Do 5pσ and 5gσ cross in FO¹⁶⁺?

An electron in ℝ³ has H = −½Δ − 9/r_A − 8/r_B in atomic units, with A and B fixed R apart. In ξ = (r_A+r_B)/R and η = (r_B−r_A)/R, the level 5pσ has axial angular momentum m = 0, 3 nodes in ξ and one node in η, and 5gσ has m = 0, no node in ξ and 4 nodes in η (the names are those of the united atom). Are their energies E(R) ever equal?

Bounds are rounded outwards (lower ones down, upper ones up). The column "apart by at least" and the percentage come from the printed bounds.

5pσ starts from charge 17's 5p as −289/50 − 22.20R². 4sσ and 5pσ never cross, so at large R they end at −81/32 (n = 4 on A) and −2 (n = 4 on B), 5pσ with parabolic numbers n₁ = 3, n₂ = 0. There it is about −2 − 9/R + 81/(4R²).
5gσ starts from charge 17's 5g as −289/50 − 0.4804R². 1sσ, 2pσ, 3dσ, 4fσ and 5gσ never cross, so at large R they end at −81/2 (n = 1 on A), −32 (n = 1 on B), −81/8 (n = 2 on A), −8 (n = 2 on B) and −9/2 (n = 3 on A), 5gσ with parabolic numbers n₁ = 0, n₂ = 2. There it is about −9/2 − 8/R − 8/R².
These series put 5pσ lower at small R and 5gσ lower at large R.

With E = −2p²/R², 2r_Ar_B(H−E) is the sum of X = −∂(ξ²−1)∂ + p²(ξ²−1) − 17Rξ on ξ > 1 and Y = −∂(1−η²)∂ + p²(1−η²) − Rη on |η| < 1. 5pσ pairs X's fourth eigenvalue α with Y's second β, and 5gσ the lowest with the fifth. As α + β grows with p and vanishes at the level, a level is above a trial energy exactly when its α + β > 0 there. On Laguerre and Legendre series, X and Y are diagonal plus a sum of squares. Dropping the squares beyond a cut gives exact floors under α and β, and zeroing the coefficients beyond it gives ceilings.
At R = 0.4 and p = 0.69, 5pσ has α ≤ −2.43 and β ≤ 2.21, so α + β ≤ −0.22; 5gσ has α ≥ −19.9 and β ≥ 20.2, so α + β ≥ 0.3. So 5pσ < −2(0.69/0.4)² < 5gσ.
At R = 0.6 and p = 1.03, 5pσ has α ≥ −2.1 and β ≥ 2.4, so α + β ≥ 0.3; 5gσ has α ≤ −20.78 and β ≤ 20.53, so α + β ≤ −0.25. So 5gσ < −2(1.03/0.6)² < 5pσ.
Hence they cross between 0.4 and 0.6. At 0.6, cuts at N Laguerre and L Legendre terms give:
N | L | 5gσ | 5pσ | apart by at least | time
5 | 6 | [−6.07, −5.96] | [−6.80, −5.75] | overlap | 5 ms
6 | 6 | [−6.07, −5.96] | [−5.98, −5.75] | overlap | 5 ms
7 | 8 | [−5.967, −5.966] | [−5.758, −5.757] | 0.208 | 6 ms

Bisecting [0.4, 0.6], with cuts that enclose each level to 1/30 of their difference before rounding:
R | 5pσ | 5gσ | lower | N, L (each the larger of the two levels')
0.5 | [−5.90732, −5.90731] | [−5.90649, −5.90647] | 5pσ | 7, 8
0.55 | [−5.84, −5.83] | [−5.94, −5.93] | 5gσ | 7, 7
0.52 | [−5.878, −5.877] | [−5.918, −5.917] | 5gσ | 7, 7
0.51 | [−5.893, −5.892] | [−5.912, −5.911] | 5gσ | 7, 7
0.505 | [−5.8999, −5.8997] | [−5.9093, −5.9091] | 5gσ | 7, 7
0.502 | [−5.9044, −5.9043] | [−5.9076, −5.9075] | 5gσ | 7, 7
0.501 | [−5.9059, −5.9058] | [−5.9071, −5.9070] | 5gσ | 7, 8
A crossing lies in [0.5, 0.501], a range of 0.20%. The product RE falls as R grows, by the virial theorem, so the energy there is between 0.501×(−5.9059)/0.5 ≥ −5.918 and 0.5×(−5.9073)/0.501 ≤ −5.895, using long cuts for 5pσ's floor at 0.501 and its ceiling at 0.5.

There, uncertified, 5pσ has kinetic energy 5.15, ⟨ξ⟩ = 3.47 and ⟨η⟩ = −0.13 in its eigenfunctions of X and Y, and 5gσ has 6.17, 5.15 and −0.01, so the slopes differ by 1.02/0.500 ≈ 2.0. Both have m = 0, yet the non-crossing rule fails, because α is a further conserved quantity: about −2.32 for 5pσ and −20.4 for 5gσ.

Since RE falls, on a stretch [x, y] the difference 5pσ − 5gσ is at least (y × 5pσ's floor at y − x × 5gσ's ceiling at x)/y:
on [1.03, 1.2], (1.03×6.4 − 1.2×5)/1.2 ≥ 0.493;
on [0.91, 1.03], (0.91×6.2 − 1.03×5.2)/1.03 ≥ 0.277;
on [0.819, 0.91], (0.819×6.15 − 0.91×5.34)/0.91 ≥ 0.195;
on [0.754, 0.819], (0.754×6.09 − 0.819×5.45)/0.819 ≥ 0.156;
on [0.705, 0.754], (0.705×6.04 − 0.754×5.54)/0.754 ≥ 0.107;
on [0.668, 0.705], (0.668×6.01 − 0.705×5.61)/0.705 ≥ 0.0845;
on [0.639, 0.668], (0.639×5.99 − 0.668×5.66)/0.668 ≥ 0.0699;
on [0.6, 0.616], (0.6×5.96 − 0.616×5.74)/0.616 ≥ 0.0651.
With one more such stretch, not shown, that excludes a crossing from 0.6 to 1.2.